A one-dimensional cluster A₄B₂ with contact forces

The real line holds four bosons A of mass 4 and two bosons B of mass 1. H = Σpᵢ²/2mᵢ + Σgᵢⱼδ(xᵢ − xⱼ) over 15 pairs (ħ = 1), where g(AA) = −4, g(AB) = −1 and g(BB) = −4. Is A₄B₂ stable, and where is the bottom E of its spectrum?

Decimal bounds, including those on the margin of stability, are rounded outwards (lower ones down, upper ones up). Percentages come from the printed bounds.

A pair of reduced mass μ has the cusp exp(−κ|x|), with κ = −μg: κ(AA) = 4 × 2 = 8, κ(AB) = 1 × 4/5 = 4/5 and κ(BB) = 4 × 1/2 = 2. So A₂ is bound at −½ × 8 × 4 = −16, AB is bound at −½ × 4/5 × 1 = −2/5 and B₂ is bound at −½ × 2 × 4 = −4.

Hall–Post: the internal kinetic energy is the sum of the pairs' relative ones with weights (mᵢ + mⱼ)/18, and each weight divides that pair's energy. That gives E ≥ −6 × 16/(4/9) − 8 × (2/5)/(5/18) − 4/(1/9) = −6588/25 = −263.5200.

Barta: E is at least the least Hψ/ψ of any positive ψ. The product ψ of the 15 cusps cancels every δ, and decays in each gap at the rate a = Σκ of the pairs spanning it. With vᵢ = −∂ᵢ ln ψ/mᵢ, the nine orderings up to reflection have
ordering | a | v | Hψ/ψ = −Σ½mv² | probability, rounded to sum to 1
AAAABB | 128/5, 176/5, 144/5, 32/5, 26/5 | −32/5, −12/5, 8/5, 28/5, 6/5, 26/5 | −4388/25 | 0.4523
AAABAB | 128/5, 176/5, 144/5, 146/5, 26/5 | −32/5, −12/5, 8/5, −2/5, 6, 26/5 | −4604/25 | 0.0991
AAABBA | 128/5, 176/5, 144/5, 146/5, 128/5 | −32/5, −12/5, 8/5, −2/5, 18/5, 32/5 | −4676/25 | 0.0201
AABAAB | 128/5, 176/5, 186/5, 146/5, 26/5 | −32/5, −12/5, −2, 2, 6, 26/5 | −4724/25 | 0.0768
AABABA | 128/5, 176/5, 186/5, 146/5, 128/5 | −32/5, −12/5, −2, 2, 18/5, 32/5 | −4796/25 | 0.0156
AABBAA | 128/5, 176/5, 186/5, 176/5, 128/5 | −32/5, −12/5, −2, 2, 12/5, 32/5 | −4772/25 | 0.0065
ABAAAB | 128/5, 146/5, 186/5, 146/5, 26/5 | −32/5, −18/5, −2, 2, 6, 26/5 | −4748/25 | 0.0925
ABAABA | 128/5, 146/5, 186/5, 146/5, 128/5 | −32/5, −18/5, −2, 2, 18/5, 32/5 | −964/5 | 0.0094
BAAAAB | 26/5, 146/5, 186/5, 146/5, 26/5 | −26/5, −6, −2, 2, 6, 26/5 | −4676/25 | 0.2277
The least value, in ABAABA, proves E ≥ −964/5 = −192.8000. The probabilities go as 1/Πa, halved for AABBAA, ABAABA and BAAAAB with no separate mirror image, and averaging with their unrounded values gives E ≤ −182.1117.

The v need not be a gradient. Squaring ∂ᵢ + mᵢvᵢ proves E ≥ −max Σ½mv² whenever the separation speeds of two neighbours, before and after their exchange, add up to at least −2g: 8 for AA, 2 for AB and 8 for BB. The optimum rounds to this, with v reversed and negated in mirror images.
ordering | v | Σ½mv²
AAAABB | −6.51, −2.51, 1.49, 5.49, 2.07, 6.07 | 182.6457
AAABAB | −6.44, −2.44, 1.56, 0.41, 5.83, 5.47 | 182.7439
AAABBA | −6.38, −2.38, 1.62, −0.15, 3.85, 6.21 | 182.5371
AABAAB | −6.36, −2.36, −1.29, 1.86, 5.86, 5.33 | 182.6733
AABABA | −6.3, −2.3, −1.82, 1.95, 3.67, 6.2 | 182.83565
AABBAA | −6.28, −2.28, −2, 2, 2.28, 6.28 | 182.5472
ABAAAB | −6.26, −3.02, −2.09, 1.91, 5.91, 5.22 | 182.4482
ABAABA | −6.21, −3.52, −2, 2, 3.52, 6.21 | 182.6468
BAAAAB | −4.76, −6, −2, 2, 6, 4.76 | 182.6576
In AAAABB, for instance, AA has 2 × 4 = 8, AB has −3.42 + 5.42 = 2 with AAABAB and BB has 2 × 4 = 8. Hence E ≥ −182.83565.

For an upper bound, let the rate in a gap depend freely on the two groups that it separates: a = 25.7 for A–A₃B₂, 5.4 for B–A₄B, 35.5 for A₂–A₂B₂, 29.1 for AB–A₃B, 7.4 for B₂–A₄, 29.4 for A₃–AB₂ and 37 for A₂B–A₂B.
ordering | probability, rounded to sum to 1 | v | Σ½mv² | contacts Σga
AAAABB | 0.4117 | −6.425, −2.45, 1.525, 5.5, 2, 5.4 | 176.3 | −102.8 − 142 − 117.6 − 7.4 − 21.6 = −391.4
AAABAB | 0.1047 | −6.425, −2.45, 1.525, 0.3, 5.925, 5.4 | 184.1 | −102.8 − 142 − 29.4 − 29.1 − 5.4 = −308.7
AAABBA | 0.0220 | −6.425, −2.45, 1.525, 0.3, 3.4, 6.425 | 187.6 | −102.8 − 142 − 29.4 − 116.4 − 25.7 = −416.3
AABAAB | 0.0832 | −6.425, −2.45, −1.5, 1.975, 5.925, 5.4 | 188.3 | −102.8 − 35.5 − 37 − 116.4 − 5.4 = −297.1
AABABA | 0.0175 | −6.425, −2.45, −1.5, 1.975, 3.4, 6.425 | 191.8 | −102.8 − 35.5 − 37 − 29.1 − 25.7 = −230.1
AABBAA | 0.0072 | −6.425, −2.45, −1.5, 1.5, 2.45, 6.425 | 191.4 | −102.8 − 35.5 − 148 − 35.5 − 102.8 = −424.6
ABAAAB | 0.1015 | −6.425, −3.4, −1.975, 1.975, 5.925, 5.4 | 188.7 | −25.7 − 29.1 − 148 − 116.4 − 5.4 = −324.6
ABAABA | 0.0107 | −6.425, −3.4, −1.975, 1.975, 3.4, 6.425 | 192.3 | −25.7 − 29.1 − 148 − 29.1 − 25.7 = −257.6
BAAAAB | 0.2415 | −5.4, −5.925, −1.975, 1.975, 5.925, 5.4 | 185.2 | −5.4 − 116.4 − 148 − 116.4 − 5.4 = −391.6
The unrounded entries give E ≤ −182.3875, and sums of 3, 8 and 24 such functions, which lack in–out correlation between identical particles, give −182.4231, −182.4463 and −182.4673 (1.1 s).

Against E ≤ −182.4673, relative gaps are 44% for Hall–Post, 5.7% for Barta and 0.095% for the unrounded v, whose bound is −182.6411 (30 ms). Uncertified, the optimum's multipliers (and the trial state) give probability 0.370 (0.398) to AAAABB, 0.276 (0.254) to BAAAAB and 0.105 (0.105) to AAABAB, the trial state's three likeliest orderings, while ⟨δ⟩ is 13.44 (13.44) for AA, 3.75 (3.75) for AB and 3.18 (3.12) for BB.

The same bound on the fragments gives thresholds of at least −166.4476 for B + A₄B, −164 for B₂ + A₄, at least −79.3031 for A + A₃B₂, at least −69.7232 for A₃ + AB₂, at least −68.0236 for AB + A₃B, at least −41.6316 for A₂ + A₂B₂ and at least −35.2154 for A₂B + A₂B. So A₄B₂ is stable, by at least 16.0197, or about 8.8% of |E|.